Ground-state bootstrap of a circuit of five Josephson junctions on four islands

Superconducting islands 1, 2, 3 and 4 and the ground, 0, are joined by the junctions 1–3 (area 0.5), 2–0 (area 0.5), 2–3 (area 2), 2–4 and 3–4 (area 0.5, flux phase π). A junction of the default area, 1, has capacitance C and Josephson energy 3, in units of e²/2C. A further capacitance 0.5C joins each of 1–0, 2–0, 3–0 and 4–0. H = 4nᵀc⁻¹n + V, where c is the capacitance matrix in units of C, nⱼ = −i ∂/∂φⱼ counts Cooper pairs, with no cut-off, and
  V = −1.5 cos φ₂ − 1.5 cos(φ₁ − φ₃) − 3 cos(φ₂ − φ₄) − 6 cos(φ₂ − φ₃) + 1.5 cos(φ₃ − φ₄).
Bound the ground energy E₀ on both sides.

Bounds, including derived ones, are rounded outwards (lower ones down, upper ones up). Gaps and growth factors come from the printed numbers.

Here c = [1, 0, −0.5, 0; 0, 4, −2, −1; −0.5, −2, 3.5, −0.5; 0, −1, −0.5, 2], so the charging energy is (216n₁² + 72n₁n₂ + 112n₁n₃ + 64n₁n₄ + 100n₂² + 144n₂n₃ + 136n₂n₄ + 112n₃² + 128n₃n₄ + 144n₄²)/47. The ground state is invariant under (φ₁, φ₂, φ₃, φ₄) → (−φ₁, −φ₂, −φ₃, −φ₄). For an angle θ, write i[H, θ] = 2κm with [θ, m] = i, and V′ = i[m, V]. The stationarity of m sin tθ is the recursion 2κt⟨m cos tθ m⟩ = ⟨V′ sin tθ⟩ − ½κt³⟨cos tθ⟩. For instance, at t = 1:
  θ = φ₁ − φ₃: κ = 216/47, m = (40n₁ − 9n₂ − 14n₃ − 8n₄)/54, V′ = (−9 sin φ₂ + 54 sin(φ₁ − φ₃) − 2 sin(φ₂ − φ₄) + 20 sin(φ₂ − φ₃) + 6 sin(φ₃ − φ₄))/36
    ⟨m cos θ m⟩ = (2538 − 282⟨cos(φ₁ − φ₄)⟩ − 7776⟨cos(φ₁ − φ₃)⟩ + 940⟨cos(φ₁ − φ₂)⟩ + 423⟨cos(φ₁ + φ₂ − φ₃)⟩ − 423⟨cos(φ₁ − φ₂ − φ₃)⟩ − 2538⟨cos(2φ₁ − 2φ₃)⟩ + 94⟨cos(φ₁ + φ₂ − φ₃ − φ₄)⟩ − 940⟨cos(φ₁ + φ₂ − 2φ₃)⟩ + 282⟨cos(φ₁ − 2φ₃ + φ₄)⟩ − 94⟨cos(φ₁ − φ₂ − φ₃ + φ₄)⟩)/31104
  θ = φ₂: κ = 100/47, m = 0.36n₁ + n₂ + 0.72n₃ + 0.68n₄, V′ = 1.5 sin φ₂ − 0.54 sin(φ₁ − φ₃) + 0.96 sin(φ₂ − φ₄) + 1.68 sin(φ₂ − φ₃) − 0.06 sin(φ₃ − φ₄)
    ⟨m cos θ m⟩ = (3525 − 5000⟨cos φ₂⟩ + 3948⟨cos φ₃⟩ + 2256⟨cos φ₄⟩ − 3525⟨cos 2φ₂⟩ + 1269⟨cos(φ₁ + φ₂ − φ₃)⟩ − 1269⟨cos(φ₁ − φ₂ − φ₃)⟩ − 2256⟨cos(2φ₂ − φ₄)⟩ − 3948⟨cos(2φ₂ − φ₃)⟩ + 141⟨cos(φ₂ + φ₃ − φ₄)⟩ − 141⟨cos(φ₂ − φ₃ + φ₄)⟩)/20000

For a real periodic F, H is the local energy ε = (H exp F)/exp F plus a positive form in the operators ∂ⱼ − ∂ⱼF. Take
  F = 0.4 cos φ₂ + 0.3 cos(φ₁ − φ₃) + 0.5 cos(φ₂ − φ₄) + 1.2 cos(φ₂ − φ₃) − 0.1 cos(φ₃ − φ₄)
  ∂₁F = −0.3 sin(φ₁ − φ₃)
  ∂₂F = −0.4 sin φ₂ − 0.5 sin(φ₂ − φ₄) − 1.2 sin(φ₂ − φ₃)
  ∂₃F = 0.3 sin(φ₁ − φ₃) + 1.2 sin(φ₂ − φ₃) + 0.1 sin(φ₃ − φ₄)
  ∂₄F = 0.5 sin(φ₂ − φ₄) − 0.1 sin(φ₃ − φ₄)
  ε = (−4041 − 1525 cos φ₂ − 672 cos φ₃ − 320 cos φ₄ + 36 cos(φ₁ − φ₄) − 285 cos(φ₁ − φ₃) − 360 cos(φ₁ − φ₂) + 400 cos 2φ₂ − 4086 cos(φ₂ − φ₄) − 9810 cos(φ₂ − φ₃) + 2165 cos(φ₃ − φ₄) − 216 cos(φ₁ + φ₂ − φ₃) + 216 cos(φ₁ − φ₂ − φ₃) + 320 cos(2φ₂ − φ₄) + 672 cos(2φ₂ − φ₃) − 8 cos(φ₂ + φ₃ − φ₄) + 8 cos(φ₂ − φ₃ + φ₄) + 486 cos(2φ₁ − 2φ₃) − 30 cos(φ₁ + φ₂ − φ₃ − φ₄) + 360 cos(φ₁ + φ₂ − 2φ₃) − 36 cos(φ₁ − 2φ₃ + φ₄) + 30 cos(φ₁ − φ₂ − φ₃ + φ₄) + 675 cos(2φ₂ − 2φ₄) + 720 cos(2φ₂ − φ₃ − φ₄) + 2448 cos(2φ₂ − 2φ₃) − 210 cos(φ₂ + φ₃ − 2φ₄) − 264 cos(φ₂ − 2φ₃ + φ₄) + 32 cos(2φ₃ − 2φ₄))/2350
A sum of squares proves ε ≥ −6.4, so E₀ ≥ −6.4.

At level L, an operator O combines products of up to L of V's exponentials, and of up to L − 1 with one nⱼ. Every state has ⟨O†O⟩ ≥ 0, and the ground state is stationary and has ⟨O†[H, O]⟩ ≥ 0 too. The least and greatest ⟨H⟩ that they allow bound E₀, by exactly checked semidefinite duals. The gap is from the lower bound to the best trial energy, relative to the zero-point energy, E₀ − min V ≈ 5.19.

L | operators | lower, from ⟨O†O⟩ alone | lower | upper | gap | seconds
1 | 15 | −5.99 | −5.69 | none | 0.074 | 0.1
2 | 99 | −5.359 | −5.3157 | −3.37 | 0.0015 | 120

Trial states give E₀ ≤ −2.97 (a product state) and E₀ ≤ −5.3079 (all |nⱼ| ≤ 6). The bootstrap's upper bound can't pass about −4.65, the ground energy with n shifted by (0.5, 0.5, 0, 0.5), whose commutators are the same. With constraints left out at level 2:

restriction | lower | distance from the best trial energy grows by
no exponential multiplies an nⱼ | −5.387 | ×10
no new operator uses φ₁ − φ₃ | −5.352 | ×5.7
no new operator uses φ₃ − φ₄ | −5.321 | ×1.7

The constraints bound other means too. The last two columns are uncertified.

mean of | certified at level 2, with ⟨H⟩ ≤ the trial energy | an optimum of ⟨O†O⟩ ≥ 0 at level 1 | product state
cos(φ₁ − φ₃) | [0.289, 0.336] | 0.44 | 0.17
cos φ₂ | [0.520, 0.588] | 0.61 | 0.80

With a flux phase of 0 on junction 3–4 instead, level 2 and a trial state put E₀ in [−7.079, −7.068], lower by at least 1.75. The harmonic approximation min V + ½Σω, with min V ≈ −10.5 and ω ≈ 1.63, 2.05, 3.80, 4.67, gives −4.425, which is provably too high.